Moment hierarchy for the spin-1/2 XYZ model on the Union Jack lattice, J = (1, 1), η = 0.8, Δ = 0.2

Spins 1/2 with Pauli matrices X, Y, Z sit on the infinite Union Jack lattice (the dual of the tiling 4.8²). Its 2D cell has two sites (A, B), and A(1,0) is A shifted by (1,0) cells. Each cell's six bonds form two symmetry classes:
class 1, J₁ = 1: A–A(1,0), A–A(0,1) (making a connected net)
class 2, J₂ = 1: A–B, A–B(1,0), A–B(0,−1), A–B(1,−1) (making a connected net)
H = Σ J (XᵢXⱼ + η YᵢYⱼ + Δ ZᵢZⱼ) counts each bond once, with η = 0.8 and Δ = 0.2. Bound the ground-state energy per site, e.

Bounds and proved ranges are rounded outwards (lower ends down, upper ends up). Gaps and percentages come from the printed numbers.

Let x₁, x₂ be the means of ⟨XX⟩ over each class, y₁, y₂ those of ⟨YY⟩ over each class and z₁, z₂ those of ⟨ZZ⟩ over each class. Then e = x₁ + 2x₂ + 0.8 y₁ + 1.6 y₂ + 0.2 z₁ + 0.4 z₂. Squares give a first bound. Products are symmetrized, so that anticommuting strings cancel, and a string outside H is bounded by ±1.
Call A site 0 and A(1,0), A(−1,0), A(0,1), A(0,−1), B, B(1,0), B(0,−1), B(1,−1) sites 1 to 8, with T₁ = X₀X₁+X₀X₂+X₀X₃+X₀X₄, T₂ = X₀X₅+X₀X₆+X₀X₇+X₀X₈, T₃ = Y₀Y₁+Y₀Y₂+Y₀Y₃+Y₀Y₄, T₄ = Y₀Y₅+Y₀Y₆+Y₀Y₇+Y₀Y₈, T₅ = Z₀Z₁+Z₀Z₂+Z₀Z₃+Z₀Z₄ and T₆ = Z₀Z₅+Z₀Z₆+Z₀Z₇+Z₀Z₈. For V = 7.49 + 0.99 T₁ + 0.27 T₂ + T₃ + 0.23 T₄ + 0.42 T₅ + 0.45 T₆,
  0 ≤ V² = 56.1001 + 14.8302 T₁ + 4.0446 T₂ + 14.98 T₃ + 3.4454 T₄ + 6.2916 T₅ + 6.741 T₆ + 0.9801 T₁² + 0.5346 T₁T₂ + 1.98 T₁T₃ + 0.4554 T₁T₄ + 0.8316 T₁T₅ + 0.891 T₁T₆ + 0.0729 T₂² + 0.54 T₂T₃ + 0.1242 T₂T₄ + 0.2268 T₂T₅ + 0.243 T₂T₆ + T₃² + 0.46 T₃T₄ + 0.84 T₃T₅ + 0.9 T₃T₆ + 0.0529 T₄² + 0.1932 T₄T₅ + 0.207 T₄T₆ + 0.1764 T₅² + 0.378 T₅T₆ + 0.2025 T₆².
On average T₁ = 4x₁, T₂ = 4x₂, T₃ = 4y₁, T₄ = 4y₂, T₅ = 4z₁, T₆ = 4z₂, T₁² ≤ 16, T₁T₂ ≤ 8 + 8x₂, T₁T₃ = −4z₁, T₁T₄ = 0, T₁T₅ = −4y₁, T₁T₆ = 0, T₂² ≤ 16, T₂T₃ = 0, T₂T₄ = −4z₂, T₂T₅ = 0, T₂T₆ = −4y₂, T₃² ≤ 16, T₃T₄ ≤ 8 + 8y₂, T₃T₅ = −4x₁, T₃T₆ = 0, T₄² ≤ 16, T₄T₅ = 0, T₄T₆ = −4x₂, T₅² ≤ 16, T₅T₆ ≤ 8 + 8z₂ and T₆² ≤ 16, so 55.9608 x₁ + 19.6272 x₂ + 56.5936 y₁ + 16.4896 y₂ + 17.2464 z₁ + 29.4912 z₂ ≥ −106.8377.
Call B site 0 and A, A(−1,0), A(0,1), A(−1,1) sites 1 to 4, with T₁ = X₀X₁+X₀X₂+X₀X₃+X₀X₄, T₂ = Y₀Y₁+Y₀Y₂+Y₀Y₃+Y₀Y₄ and T₃ = Z₀Z₁+Z₀Z₂+Z₀Z₃+Z₀Z₄. For V = 3.04 + T₁ + 0.84 T₂ + 0.39 T₃,
  0 ≤ V² = 9.2416 + 6.08 T₁ + 5.1072 T₂ + 2.3712 T₃ + T₁² + 1.68 T₁T₂ + 0.78 T₁T₃ + 0.7056 T₂² + 0.6552 T₂T₃ + 0.1521 T₃².
On average T₁ = 4x₂, T₂ = 4y₂, T₃ = 4z₂, T₁² ≤ 8 + 8x₁, T₁T₂ = −4z₂, T₁T₃ = −4y₂, T₂² ≤ 8 + 8y₁, T₂T₃ = −4x₂ and T₃² ≤ 8 + 8z₁, so 8x₁ + 21.6992 x₂ + 5.6448 y₁ + 17.3088 y₂ + 1.2168 z₁ + 2.7648 z₂ ≥ −24.1032.
Multiplying by 0.00539 and 0.08729 and adding gives e ≥ −2.67983 + R, with the remainder R = 0.00006 x₁ + 0.00009 x₂ + 0.00223 y₁ + 0.00024 y₂ + 0.00083 z₁ − 0.0003 z₂ (rounded away from zero). Since x₁ ≥ −1, x₂ ≥ −1, y₁ ≥ −1, y₂ ≥ −1, z₁ ≥ −1 and z₂ ≤ 1, R ≥ −0.00375. So e ≥ −2.6836.

Any state bounds e from above. These repeat a unit along the given cell vectors, perhaps with commuting or disjoint gates on top, so that interval arithmetic can evaluate them on the infinite lattice.
optimized unit | repeated by | e ≤
four unentangled spins | (1,1) (1,−1) | −1.3555
four spins with 12 commuting gates exp(−iθSᶻSᶻ), one a bond, in local axes | (1,1) (1,−1) | −1.4953
one 16-site cluster | (2,2) (2,−2) | −1.4778
one 16-site cluster joined by three 4-site gates | (2,2) (2,−2) | −1.5239

The matrix ⟨P†Q⟩ over any list of operators is positive semidefinite in every state. A ground state averaged over symmetries keeps its energy, so entries can be equated under translations and 8 point operations, and many vanish or coincide by spin symmetries and time reversal. Optimizing over the remaining entries, or moments, is a semidefinite program, whose dual certificate is verified in interval arithmetic. Lists are centred on A and B, with 1 included, and reach is the sum of an operator's sites' distances from the centre, in bonds. For example, with A, A(1,0), B, A(−1,0) as sites 0 to 3, the matrix's real part includes
P \ Q | X₀ | X₁ | X₂ | iZ₀Y₂ | iZ₀Y₃
X₀ | 1 | x₁ | x₂ | y₂ | y₁
X₁ | x₁ | 1 | ⟨X₁X₂⟩ | 0 | 0
X₂ | x₂ | ⟨X₁X₂⟩ | 1 | −z₂ | 0
iZ₀Y₂ | y₂ | 0 | −z₂ | 1 | y₂
iZ₀Y₃ | y₁ | 0 | 0 | y₂ | 1

rung | operators added (how many at each centre) | moments | e ≥ | relative gap to −1.5239 | seconds
1 | X, Y, Z to reach 1 (27+15); H's own bond strings to reach 1 (24+12) | 21 | −2.1094 | 38% | <0.1
2 | X, Y, Z to reach 2 (75+63); H's own bond strings to reach 2 (48+24) | 147 | −1.9395 | 27% | 0.1
3 | other Pauli strings on bonds to reach 2 (96+48) | 249 | −1.7909 | 18% | 0.2
4 | products of spins two steps apart to reach 2 (324+162) | 1389 | −1.7276 | 13% | 2
5 | X, Y, Z to reach 4 (243+231); other Pauli strings on bonds to reach 4 (336+288); three-spin products to reach 2 (756+162) | 6927 | −1.6427 | 7.8% | 60
Three-spin products live on connected triples.

Starting from rung 4's −1.7276, each group of operators is either dropped or extended by one shell, and the extensions' gains were used to choose rung 5:
operators | e ≥ if dropped | next reach (how many) | moments | e ≥ if extended
X, Y, Z | −1.7387 | 3 (147+135) | 1449 | −1.7157
H's own bond strings | −1.7837 | 3 (120+84) | 2082 | −1.7236
other Pauli strings on bonds | −1.7387 | 3 (240+168) | 2295 | −1.7171
products of spins two steps apart | −1.7909 | not run | – | –
three-spin products | absent | 2 (756+162) | 1389 | −1.6810
Dropping products of spins two steps apart costs most, 0.0633 or 31% of that rung's gap. Of the extensions that were run, that of three-spin products gains most, 0.0466 or 23% of that rung's gap. Adding other Pauli strings on bonds gained 0.1486 at first, but only 0.0111 of that is lost by dropping them now.

Rung 5 raises the −2.6836 worked out above to −1.6427, with a separate certificate that isn't printed. So −1.6427 ≤ e ≤ −1.5239, which is 0.1684 to 0.2872 below the unentangled state's −1.3555. Diagonalizing 16 sites with periods (2,2) (2,−2) gives an uncertified −1.5842. Minimizing and maximizing a mean under rung 4 and e ≤ −1.5239 bounds it too.
symmetry-averaged mean | rung 5, uncertified | best trial state | proved range
x₁ | −0.149 | −0.231 | −0.820 to 0.577
x₂ | −0.371 | −0.305 | −0.757 to −0.041
y₁ | −0.170 | −0.108 | not run
y₂ | −0.315 | −0.321 | not run
z₁ | −0.103 | −0.047 | not run
z₂ | −0.231 | −0.186 | −0.522 to 0.004
XX on A–A(1,1) (2 steps) | 0.345 | not run | −0.196 to 0.840
XX on A–B(−1,0) (2 steps) | −0.202 | not run | −0.711 to 0.393
XX on A–B(−1,1) (3 steps) | −0.235 | not run | −0.893 to 0.693
XX on A–A(2,1) (3 steps) | −0.104 | not run | not run
XX on A–A(2,2) (4 steps) | 0.327 | not run | not run

At other values of Δ, rung 4 and a state with commuting gates, its repeating unit and angles chosen afresh for each row, give these bounds, beside some of the rung's uncertified means:
Δ | e ≥ | e ≤ | relative gap | z₁ | z₂ | XX on A–A(1,1)
−0.4 | −1.3807 | −1.3564 | 1.8% | −0.08 | −0.24 | 0.38
−0.2 | −1.4944 | −1.3811 | 8.2% | −0.09 | −0.24 | 0.38
0 | −1.6100 | −1.4301 | 13% | −0.09 | −0.24 | 0.37
0.4 | −1.8481 | −1.5717 | 18% | −0.11 | −0.25 | 0.37
0.6 | −1.9731 | −1.6563 | 19% | −0.12 | −0.26 | 0.37
1 | −2.2687 | −1.8907 | 20% | −0.13 | −0.37 | 0.31